Ground-state bootstrap of a soft mode with three components

On the whole of ℝ³, with ħ = 1, H = ½(p_x² + p_y² + p_z²) + V and
  V = 0.25(x² + y² + z²) + 0.5(x² + y² + z²)² − 3(x²y² + x²z² + y²z²) + 0.25(x² + y² + z²)³.
Bound the ground energy E₀ on both sides.

Bounds, including derived ones, are rounded outwards (lower ones down, upper ones up). Widths, growth factors and percentages come from the printed numbers, and keep two significant digits.

Expanded, V = 0.25x⁶ + 0.75x⁴y² + 0.75x⁴z² + 0.75x²y⁴ + 1.5x²y²z² + 0.75x²z⁴ + 0.25y⁶ + 0.75y⁴z² + 0.75y²z⁴ + 0.25z⁶ + 0.5x⁴ − 2x²y² − 2x²z² + 0.5y⁴ − 2y²z² + 0.5z⁴ + 0.25x² + 0.25y² + 0.25z². The ground state is invariant under z → −z, y → −y, x → −x, (y, z) → (z, y) and (x, y) → (y, x). The partial derivatives of V are
  V_x = 1.5x⁵ + 3x³y² + 3x³z² + 1.5xy⁴ + 3xy²z² + 1.5xz⁴ + 2x³ − 4xy² − 4xz² + 0.5x
  V_y = 1.5x⁴y + 3x²y³ + 3x²yz² + 1.5y⁵ + 3y³z² + 1.5yz⁴ − 4x²y + 2y³ − 4yz² + 0.5y
  V_z = 1.5x⁴z + 3x²y²z + 3x²z³ + 1.5y⁴z + 3y²z³ + 1.5z⁵ − 4x²z − 4y²z + 2z³ + 0.5z
Stationarity, ⟨[H, O]⟩ = 0, gives
  O = xp_x: ⟨p_x²⟩ = 1.5⟨x⁶⟩ + 3⟨x⁴y²⟩ + 3⟨x⁴z²⟩ + 1.5⟨x²y⁴⟩ + 3⟨x²y²z²⟩ + 1.5⟨x²z⁴⟩ + 2⟨x⁴⟩ − 4⟨x²y²⟩ − 4⟨x²z²⟩ + 0.5⟨x²⟩
So E₀ = ⟨ε⟩, with ε = x⁶ + 3x⁴y² + 3x⁴z² + 3x²y⁴ + 6x²y²z² + 3x²z⁴ + y⁶ + 3y⁴z² + 3y²z⁴ + z⁶ + 1.5x⁴ − 6x²y² − 6x²z² + 1.5y⁴ − 6y²z² + 1.5z⁴ + 0.5x² + 0.5y² + 0.5z².

Every state has ⟨O†O⟩ ≥ 0, and the ground state also has ⟨O†[H, O]⟩ ≥ 0, as O cannot lower its energy. For O = ∂_x + W, with a polynomial W, these are ⟨P⟩ ≥ 0 and ⟨N⟩ ≥ 0, where
  P = xV_x + W² − W_x, N = ½V_xx − 2WV_x + 0.5|∇W|², and likewise in the other variables.

From below:
  O = ∂_x + 1.2x + 0.7x³ − 0.2xy² − 0.2xz²: P₁ = 1.99x⁶ + 2.72x⁴y² + 2.72x⁴z² + 1.54x²y⁴ + 3.08x²y²z² + 1.54x²z⁴ + 3.68x⁴ − 4.48x²y² − 4.48x²z² − 0.16x² + 0.2y² + 0.2z² − 1.2
  O = ∂_y + 1.2y − 0.2x²y + 0.7y³ − 0.2yz²: P₂ = 1.54x⁴y² + 2.72x²y⁴ + 3.08x²y²z² + 1.99y⁶ + 2.72y⁴z² + 1.54y²z⁴ − 4.48x²y² + 3.68y⁴ − 4.48y²z² + 0.2x² − 0.16y² + 0.2z² − 1.2
  O = ∂_z + 1.2z − 0.2x²z − 0.2y²z + 0.7z³: P₃ = 1.54x⁴z² + 3.08x²y²z² + 2.72x²z⁴ + 1.54y⁴z² + 2.72y²z⁴ + 1.99z⁶ − 4.48x²z² − 4.48y²z² + 3.68z⁴ + 0.2x² + 0.2y² − 0.16z² − 1.2
  ε − 0.479P₁ − 0.479P₂ − 0.479P₃ = 0.04679x⁶ + 0.95946x⁴y² + 0.95946x⁴z² + 0.95946x²y⁴ + 1.57404x²y²z² + 0.95946x²z⁴ + 0.04679y⁶ + 0.95946y⁴z² + 0.95946y²z⁴ + 0.04679z⁶ − 0.26272x⁴ − 1.70816x²y² − 1.70816x²z² − 0.26272y⁴ − 1.70816y²z² − 0.26272z⁴ + 0.38504x² + 0.38504y² + 0.38504z² + 1.7244
This equals 1.71 + Σ vᵀGv, where the positive pivots of G's Gaussian elimination show that it is a sum of squares:
  v = (x², 1), G = [0.01248, −0.01068; −0.01068, 0.0144], pivots ≈ 0.012, 0.0053
  v = (xz², xy², x³, x), G = [0.67806, 0.27062, 0.14838, −0.43868; 0.27062, 0.67806, 0.14838, −0.43868; 0.14838, 0.14838, 0.04679, −0.1376; −0.43868, −0.43868, −0.1376, 0.4064], pivots ≈ 0.68, 0.57, 3.7×10⁻⁴, 3.2×10⁻⁴
  v = (yz², y³, x²y, y), G = [0.67006, 0.14468, 0.2582, −0.42708; 0.14468, 0.04679, 0.1407, −0.13136; 0.2582, 0.1407, 0.6627, −0.4154; −0.42708, −0.13136, −0.4154, 0.38504], pivots ≈ 0.67, 0.016, 0.099, 4.9×10⁻⁴
  v = (z³, y²z, x²z, z), G = [0.04679, 0.1447, 0.1407, −0.13136; 0.1447, 0.6701, 0.2582, −0.427; 0.1407, 0.2582, 0.6627, −0.4154; −0.13136, −0.427, −0.4154, 0.38504], pivots ≈ 0.047, 0.22, 0.099, 5.7×10⁻⁴
Hence E₀ ≥ 1.71.

From above:
  O = ∂_x + 3.7x: N₄ = −11.1x⁶ − 22.2x⁴y² − 22.2x⁴z² − 11.1x²y⁴ − 22.2x²y²z² − 11.1x²z⁴ − 11.05x⁴ + 34.1x²y² + 34.1x²z² + 0.75y⁴ + 1.5y²z² + 0.75z⁴ − 0.7x² − 2y² − 2z² + 7.095
  O = ∂_y + 3.7y: N₅ = −11.1x⁴y² − 22.2x²y⁴ − 22.2x²y²z² − 11.1y⁶ − 22.2y⁴z² − 11.1y²z⁴ + 0.75x⁴ + 34.1x²y² + 1.5x²z² − 11.05y⁴ + 34.1y²z² + 0.75z⁴ − 2x² − 0.7y² − 2z² + 7.095
  O = ∂_z + 3.7z: N₆ = −11.1x⁴z² − 22.2x²y²z² − 22.2x²z⁴ − 11.1y⁴z² − 22.2y²z⁴ − 11.1z⁶ + 0.75x⁴ + 1.5x²y² + 34.1x²z² + 0.75y⁴ + 34.1y²z² − 11.05z⁴ − 2x² − 2y² − 0.7z² + 7.095
  −ε − 0.11N₄ − 0.11N₅ − 0.11N₆ = 0.221x⁶ + 0.663x⁴y² + 0.663x⁴z² + 0.663x²y⁴ + 1.326x²y²z² + 0.663x²z⁴ + 0.221y⁶ + 0.663y⁴z² + 0.663y²z⁴ + 0.221z⁶ − 0.4495x⁴ − 1.667x²y² − 1.667x²z² − 0.4495y⁴ − 1.667y²z² − 0.4495z⁴ + 0.017x² + 0.017y² + 0.017z² − 2.34135
This equals −3.46 + Σ vᵀGv:
  v = (z², y², x², 1), G = [0.1505, 0.0125, 0.2265, −0.29; 0.0125, 0.1505, 0.2265, −0.29; 0.2265, 0.2265, 0.7065, −0.8665; −0.29, −0.29, −0.8665, 1.11865], pivots ≈ 0.15, 0.15, 0.077, 0.039
  v = (xy² + xz², x³, x), G = [0.663, 0.3315, −1.06; 0.3315, 0.221, −0.578; −1.06, −0.578, 1.75], pivots ≈ 0.66, 0.055, 0.014
  v = (yz², y³, y), G = [0.377, 0.143, −0.423; 0.143, 0.221, −0.3; −0.423, −0.3, 0.597], pivots ≈ 0.38, 0.17, 0.0056
  v = (z³, y²z, z), G = [0.221, 0.143, −0.3; 0.143, 0.377, −0.423; −0.3, −0.423, 0.597], pivots ≈ 0.22, 0.28, 0.0056
Hence E₀ ≤ 3.46.

Give weight 1 to x, y and z and weight 3 to each momentum. Both conditions, for all O up to a total weight, and stationarity, for products of two such O, form a semidefinite program in the moments. Its least and greatest ⟨H⟩ bound E₀, and its duals are checked exactly. The width between the bounds is relative to the zero-point energy, E₀ − min V ≈ 1.90.

constraints | free moments | lower | upper | width | seconds
⟨V⟩ with position moments only | 6 | −0.0001 | none | — | 0.04
weight 3, without ⟨O†[H, O]⟩ ≥ 0 | 6 | 1.72 | none | — | 0.08
weight 3 (23 operators) | 8 | 1.72 | 3.12 | 0.74 | 0.1
weight 4 (47 operators) | 16 | 1.844 | 2.02 | 0.093 | 0.2
weight 5 (86 operators) | 26 | 1.8973 | 1.9081 | 0.0057 | 0.5
weight 6 (150 operators) | 40 | 1.89985 | 1.90045 | 3.2×10⁻⁴ | 0.9
weight 7 (249 operators) | 61 | 1.9000092 | 1.9000126 | 1.8×10⁻⁶ | 2
weight 8 (393 operators) | 88 | 1.90001033 | 1.90001041 | 4.2×10⁻⁸ | 7

Trial states give E₀ ≤ 1.9025 (Hartree product) and E₀ ≤ 1.90001041 (24 oscillator states a variable). The bootstrap's upper bound passes the first at weight 6.

With constraints left out at weight 6, each bound's distance from the opposite end of the best interval, [1.90001033, 1.90001041], grows by the factor in brackets:

restriction | lower | upper
momenta appear in no product | 1.885 (×94) | 2.74 (×1900)
no O above weight 3 mixes variables | 1.79 (×690) | 2.46 (×1300)
no O above weight 3 mixes three variables | 1.89963 (×2.4) | 1.9032 (×7.3)
⟨O†[H, O]⟩ ≥ 0 only to weight 5, stationarity kept | 1.8981 (×12) | 1.9022 (×5.0)
⟨O†O⟩ only to weight 5 | 1.89933 (×4.2) | 1.9027 (×6.1)

The same constraints bound other means. The further columns are uncertified.

mean of | certified at weight 6 | a loose optimum at weight 3, without ⟨O†[H, O]⟩ ≥ 0 | Hartree product state
x² | [0.28982, 0.29031] | 0.3381 | 0.29
x²y² | [0.08276, 0.08306] | 0.13 | 0.084
x⁴ | [0.21812, 0.21841] | 0.2348 | 0.22
p_x² | [0.90577, 0.90605] | 0.85 | 0.91

The loose optimum has ⟨x⁴⟩/⟨x²⟩² = 2.05, while the true ratio is in [2.588, 2.601]. O = x − 0.11x³ − 0.01xy² − 0.01xz² has zero mean, ⟨O[H, O]⟩ ≤ 0.4111 and ⟨O²⟩ ≥ 0.2417, so E₁ − E₀ ≤ 1.701 (diagonalization gives 1.697). A Gaussian with variances 0.26, 0.26 and 0.26 gives E₀ ≤ 1.9973, above the best upper bound by 5.1% of the zero-point energy.